Ground state of 12 particles with the Yukawa repulsion exp(−3r)/r in a hard-walled disc

12 identical classical particles are confined to the disc ρ ≤ 1 in 2 dimensions. Each of the 66 pairs adds v = exp(−3r)/r, with r the straight-line distance. Enclose the lowest energy E₀ over all configurations.

Bounds, including the cost of any other n, are rounded outwards (lower ones down, upper ones up). Gaps come from the printed bounds, and shares of the gap are rounded so that they add up.

The tangent in r² at r = 1.48 gives v ≥ 0.029649 − 0.0098973r² (rounded outwards). All points lie in a ball of squared radius 1, so Σ_pairs r² ≤ 144, and E₀ ≥ 0.53. A regular 12-gon at ρ = 1 has the distances 0.518, 1, 1.414, 1.732, 1.932, 2. Unrounded, they give v = 0.409, 0.0498, 0.0102, 0.00320, 0.00157, 0.00124, so E₀ ≤ 5.70.

The best of 600 numerical descents (2 mirror lines), with its particles grouped by ρ, and with distances and energies from the unrounded positions:
particles | ρ | azimuths φ (°) | nearest r | Σv within
2 | 0.308 | 161 341 | 0.616 | 0.2563
10 | 1 | 0 36 71 107 143 180 216 251 287 323 | 0.61 to 0.62 | 2.8594
Pairs between rows add 1.3273. The total, verified and rounded up, gives E₀ ≤ 4.4430.

Let K(x, x′) = Σ_m K_m(ρ, ρ′) cos m(φ − φ′). If each K_m is a positive semidefinite form in a few functions of ρ, then Σ_ij K, with i = j included, is a sum of squares. Subtracting it and sharing the one-body terms among the pairs gives E₀ ≥ 66 min [v − 2K(x, x′) + W(x) + W(x′)] with W = −K(x, x)/11. With functions adapted to the trial configuration above, a semidefinite program picks K at sampled positions, and the minimum is then bounded rigorously on small cells that cover all positions. Its dual, the relaxed optimum, is a pair distribution that no configuration need have. The table gives its (uncertified) particle count and mean ρ in zones cut midway between the rows above. Gaps are relative to 12a|v′(a)| = 8.87, with a = 0.612 the median nearest distance.
functions for m = 0, 1, … | relaxed optimum | lower bound | gap | seconds
3 1 1 1 | 1 at 0.04, 11 at 1 | 2.58 | 21% | 4.2
4 2 2 1 1 | 1.01 at 0.01, 10.99 at 1 | 3.34 | 12% | 4.2
5 3 3 2 2 1 1 1 | 2 at 0.31, 10 at 1 | 4.3976 | 0.51% | 5.1
6 5 4 4 3 3 2 2 2 1 1 1 | 2.01 at 0.31, 9.99 at 1 | 4.4377 | 0.060% | 5.7
8 7 6 6 5 5 4 4 3 3 2 2 2 2 1 1 1 | 2.01 at 0.31, 9.99 at 1 | 4.4382 | 0.054% | 6.1

A harmonic costs nothing on a thin ring where its own sum vanishes. On the trial's largest row, the unrounded angles give Σ_ij cos m(φ − φ′) = 0, 0.02, 0, 0.0009, 0, 0.003, 0, 0.25, 0, 99.19, 0, 0.58, 0, 0.01 for m = 1 to 14. Of the best kernel's gap of 0.0048 (with shares from unrounded values), 42% is the trial's Σ_ij K, led by m = 2 (34%) and m = 8 (7%). Passing from sampled positions to whole cells loses 28%, and the rest is pairs above the minimum.

The number n of particles with ρ < 0.65625 is 2 in the trial and 2.01 in the best kernel's relaxed optimum. Once n is fixed, pairs with two, one or no particles there can have separate minima. For n = 2 a new kernel gives 1 × (−0.0322205) + 20 × 0.0750989 + 45 × 0.065975 ≥ 4.4386. One more kernel is made for n = 0 to 1 together and one for n = 3 to 12 together (14 s in all), and each n takes the best bound from any kernel, the earlier ones included:
n | E, at least
0 | 5.4520
1 | 4.6594
2 | 4.4386
3 | 4.5719
4 | 4.8357
5 to 12 | 5.1056
Every ground state thus has n = 2, and any other n costs at least 0.12 more. In all, 4.4386 ≤ E₀ ≤ 4.4430, a gap of 0.050% against the tangent's 44%.